A spin-5 Bose gas with collision energies 0, 8, 0, 7, 0, 8: bounds for all particle numbers

N bosons of spin f = 5 share one spatial mode, so each has 11 states. With n_F the number of pairs of total spin F = 0, 2, 4, 6, 8, 10,
H = 8 n₂ + 7 n₆ + 8 n₁₀.
Bound the ground-state energy E_N for every N, and the energy per pair e = lim 2E_N/N².

Bounds are rounded outwards (lower ones down, upper ones up), and the certificate's constant and x_F terms down. Gaps and percentages come from the printed numbers, and pair fractions are rounded to sum to 1.

The energy per pair is linear in the fractions x_F of pairs with each F, and any condensate bounds it from above. In one Zeeman state the x_F are squared Clebsch–Gordan coefficients, and the energies are about 8 for |5⟩, 4.211 for |4⟩, 5.650 for |3⟩, 4.230 for |2⟩, 5.247 for |1⟩ and 4.680 for |0⟩. The lowest has x = (0, 0, 0, 0, 9/19, 10/19). Among all superpositions of two Zeeman states, the following have the two lowest interior minima. The state √p |4⟩ + √(1 − p) |−1⟩ has at most (80/19) p² + 5.2474 (1 − p)² + (3479/3553) p(1 − p), which is at most 2.578 at p = 0.561. The state √p |4⟩ + √(1 − p) |0⟩ has at most (80/19) p² + 4.6804 (1 − p)² + 3.8773 p(1 − p), which is at most 3.182 at p = 0.547. Varying all 11 amplitudes gives e ≤ 2.558, with x ≈ (0, 0.042, 0.242, 0.038, 0.433, 0.245).

For k = 1, …, 10, the rank-k multipole's square, N + 2 Σ R_k(F) n_F with the 6j symbol R_k(F) = 11{5 5 F; 5 5 k}, isn't negative. So G_k = Σ R_k(F) x_F ≥ −1/(N − 1), which tends to 0. Minimizing over the x_F under such conditions bounds e from below. Start from e ≥ 0 at x₀ = 1, and each time impose the violated one that gains most. Only the closest runners-up are named, and bounds come from the unrounded minima.
1. G₁ = (−30 x₀ − 27 x₂ − 20 x₄ − 9 x₆ + 6 x₈ + 25 x₁₀)/30 is −1 there. Imposing G₁ ≥ 0 gains nothing, but moves the minimum to x₄ = 3/13 and x₈ = 10/13.
2. G₃ = (−2730 x₀ − 1232 x₂ + 805 x₄ + 1036 x₆ − 924 x₈ + 900 x₁₀)/2730 is −5/26 there. Imposing G₃ ≥ 0 gives e ≥ 1.360, at x₄ ≈ 0.355, x₈ ≈ 0.475 and x₁₀ ≈ 0.170. In its place, G₂ (which was −0.31) would give 0.918.
3. G₄ = (234 x₀ + 36 x₂ − 107 x₄ + 36 x₆ + 36 x₈ + 36 x₁₀)/234 is −0.0631 there. Imposing G₄ ≥ 0 gives e ≥ 1.938, at x₄ = 36/143, x₆ = 24/187, x₈ = 121/247 and x₁₀ = 42/323. In its place, G₇ (which was −0.067) would give 1.782.
4. G₂ = (390 x₀ + 277 x₂ + 60 x₄ − 149 x₆ − 174 x₈ + 225 x₁₀)/390 is −2/13 there. Imposing G₂ ≥ 0 gives e ≥ 1.972, at x₀ ≈ 0.0364, x₄ ≈ 0.3021, x₆ ≈ 0.0481, x₈ ≈ 0.4089 and x₁₀ ≈ 0.2045.
5. G₇ = (−6630 x₀ + 3366 x₂ − 2720 x₄ + 2439 x₆ + 1089 x₈ + 25 x₁₀)/6630 is −0.0747 there. Imposing G₇ ≥ 0 gives e ≥ 2.459, at x₂ ≈ 0.039, x₄ ≈ 0.252, x₆ ≈ 0.029, x₈ ≈ 0.437 and x₁₀ ≈ 0.243.
All 10 now hold. As Σ x_F = 1,
8 x₂ + 7 x₆ + 8 x₁₀ ≥ 2.4589 + 6.725 G₃ + 3.153 G₄ + 4.861 G₂ + 9.136 G₇ + 5.3881 x₀,
so for every N, 2.4589 N(N − 1) − 23.875 N ≤ 2E_N ≤ 2.558 N(N − 1). This certificate is rounded. The unrounded one, which isn't printed, proves the stronger 2.459.

Unrounded, the best condensate has, for k ≤ 8, G₁ ≈ 0.080, G₂ ≈ 0.00010, G₃ ≈ 0.0011, G₄ ≈ 0.0058, G₅ ≈ 0.25, G₆ ≈ 0.17, G₇ ≈ 0.0079, G₈ ≈ 0.053. With its energy rounded up to 2.558, the excess of 0.0991 over 2.4589 comes from the certificate's terms (multiplier times value in the unrounded state), led by 9.136·0.00792 for G₇ (73%), 3.153·0.00579 for G₄ (18%) and 6.725·0.00106 for G₃ (7%). The other 2% is rounding and smaller terms.

Any q of the bosons have at least the q-particle ground energy, so that energy per pair also bounds e. It can be taken for the plain H, or after subtracting the best multiples of the G_k.
q | levels | e ≥, plain | e ≥, with G_k | gap | time
2 | 6 | 0.000 | 2.459 | 5.0% | 2 ms
3 | 18 | 0.639 | 2.459 | 5.0% | 0.1 s
4 | 55 | 1.140 | 2.459 | 5.0% | 0.3 s
6 | 338 | 1.567 | 2.459 | 5.0% | 0.9 s
Gaps are shares of 299/66 − 2.558, the gain over the mean pair energy. So 2.459 ≤ e ≤ 2.558, with the lower bound from the unrounded certificate. With the energy capped at that upper bound, the linear program proves that the optimal condensate has x₀ ≤ 0.014 and a spin per boson, √(30 G₁), of at most 2.58.

At finite N, the bounds on E_N are:
N | ≥ (same certificate) | ≥ (linear program at this N) | ≤ (diagonalization) | ≤ (condensate)
5 | −35.1 | 0.0 | 14.9 | 25.6
6 | −34.8 | 0.0 | 23.6 | 38.4
8 | −26.7 | 5.1 | 54.5 | 71.7
9 | −19.0 | 13.0 | 72.3 | 92.1
12 | 19.0 | 47.8 | 142.9 | 168.9